Freezing one spin at a time: a lower bound for an 11-site piece of the triangular lattice in the Hubbard model

The sites, with one orbital each, lie on a triangular grid:

 1   2   3   4
   5       6   7
     8   9
      10  11

The 16 nearest-neighbour bonds are 1–2–3–4, 6–7, 8–9–10–11, 1–5, 2–5, 3–6, 4–6, 4–7, 5–8, 6–9, 8–10 and 9–11. The Hamiltonian is H = −t Σ hᵢⱼ + Σ εᵢnᵢ + U Σ nᵢ↑nᵢ↓, where hᵢⱼ = Σσ (c†ᵢσ cⱼσ + h.c.) hops along a bond. Here t = 1 and U = 4, so energies are in units of t. The site energy εᵢ is −1 on sites 6 and 9, and 0 elsewhere.

We bound E₀, the lowest energy of this finite lattice model with 10 electrons, from below using only 11×11 matrices.

Bounds are rounded outwards (lower ones down, upper ones up), unless marked “about”. Gaps and percentages come from the printed numbers.

The one-electron levels are −3.518, −2.618, −2.178, −0.382, 0 (twice), 1 (three times), 1.696 and 2, so 10 free electrons leave an open shell, with two in the two orbitals at 0. Minimizing the one-body part and the interaction separately gives about −17.39. From above, the best determinant found, which breaks spin symmetry with |n↑ − n↓| up to 0.78, gives −9.606 and a Lanczos vector of spin 0 over 213,444 determinants gives E₀ ≤ −10.940, a correlation energy of 1.334.

Every multiplet has a state with five electrons of each spin. Write H = H↑ + H↓, where H↑ has the up spins' one-body terms and half of the interaction. The down electrons don't move in H↑ (a Falicov–Kimball model), so its minimum is found by freezing them on five sites, raising those by 2, and filling the lowest five levels. H↓ has the same minimum. There are 462 patterns, in 236 symmetry classes, and all were bounded in interval arithmetic in 0.01 s. These are the lowest eight and the highest two. A bond is cut if just one of its ends holds a frozen electron.

frozen on | equivalent patterns | bonds cut | moving electrons there | energy ≥
{1, 3, 5, 7, 10} | 2 | 11 | 0.73 | −6.3303
{1, 4, 7, 10, 11} | 1 | 8 | 0.71 | −6.2994
{2, 4, 7, 10, 11} | 2 | 9 | 0.74 | −6.2872
{1, 3, 4, 5, 10} | 2 | 10 | 0.76 | −6.2804
{2, 4, 5, 7, 10} | 2 | 10 | 0.77 | −6.2739
{1, 4, 7, 8, 11} | 2 | 10 | 0.69 | −6.2220
{2, 3, 5, 7, 10} | 2 | 10 | 0.76 | −6.2052
{1, 3, 4, 7, 10} | 2 | 9 | 0.69 | −6.1882
{3, 6, 7, 8, 9} | 2 | 8 | 1.22 | −4.8968
{2, 3, 6, 8, 9} | 2 | 9 | 1.30 | −4.8426

With {1, 3, 5, 7, 10} frozen, the filled levels are −3.191, −2.101, −1.253, −0.105 and 0.320, and the next is 1.135. Before rounding, the filled levels add up to the table's first energy, so E₀ ≥ 2×(−6.3303) = −12.6606. That closes 73% of the distance from −17.39 to the upper bound and leaves 129% of the correlation energy.

Nothing yet makes the frozen and the moving electrons share one density, as the two spins do at Sᶻ = 0 in any multiplet. Adding Σ wᵢ(nᵢ↑ − nᵢ↓) to H↑ and subtracting it from H↓ leaves H unchanged, and keeps the halves mirror images. A moving electron now pays wᵢ and a frozen one −wᵢ. The table gives mean densities per spin and site for the pattern above, each rounded on its own, and tuned values of w, with w₁ = 0.

equivalent sites | frozen | moving | trial state | w
1 | 1 | 0.14 | 0.42 | 0
2, 5 | 1/2 | 0.44 | 0.45 | 0.09
3, 8 | 1/2 | 0.45 | 0.46 | 0.22
4, 10 | 1/2 | 0.43 | 0.44 | 0.01
6, 9 | 0 | 0.68 | 0.48 | 0.32
7, 11 | 1/2 | 0.42 | 0.46 | 0.02

lowest patterns now | bonds cut | filled levels' sum ≥ | Σw over the pattern | energy ≥
{2, 3, 5, 7, 10} | 10 | −5.5234 | 0.43 | −5.9534
{2, 4, 6, 9, 10} | 11 | −5.2033 | 0.75 | −5.9533
{2, 3, 5, 7, 9} | 11 | −5.2070 | 0.74 | −5.9470
{1, 3, 4, 8, 10} | 10 | −5.4860 | 0.46 | −5.9460
{1, 3, 5, 7, 10} | 11 | −5.6014 | 0.34 | −5.9414
{1, 3, 7, 8, 11} | 12 | −5.4603 | 0.48 | −5.9403

So E₀ ≥ 2×(−5.9534) = −11.9068, and the gap shrinks by 44%, to 72% of the correlation energy. For other U and electron numbers N the same steps give:

U | N | a lowest pattern at w = 0 | bonds cut | E₀ ≥ | with tuned w | E₀ ≤ (determinant)
−4 | 10 | {1, 3, 6, 8, 9} | 10 | −31.112 | −30.808 | −28.864
0.5 | 10 | {2, 4, 7, 10, 11} | 9 | −16.546 | −16.442 | −16.286
2 | 10 | {2, 4, 7, 10, 11} | 9 | −14.467 | −14.091 | −13.025
8 | 10 | {1, 4, 7, 10, 11} | 8 | −10.736 | −9.424 | −6.639
16 | 10 | {1, 4, 7, 10, 11} | 8 | −9.362 | −7.568 | −5.183
4 | 4 | {1, 2} | 3 | −12.209 | −11.291 | −10.576
4 | 6 | {3, 7, 11} | 7 | −15.221 | −14.179 | −13.077
4 | 8 | {1, 4, 7, 10} | 8 | −14.724 | −13.816 | −12.117
4 | 12 | {1, 2, 4, 5, 7, 10} | 8 | −8.438 | −7.825 | −5.390
4 | 14 | {1, 2, 3, 4, 5, 8, 10} | 6 | −1.881 | −1.000 | 0.678
4 | 16 | {1, 2, 3, 4, 5, 7, 8, 10} | 6 | 6.951 | 7.592 | 8.830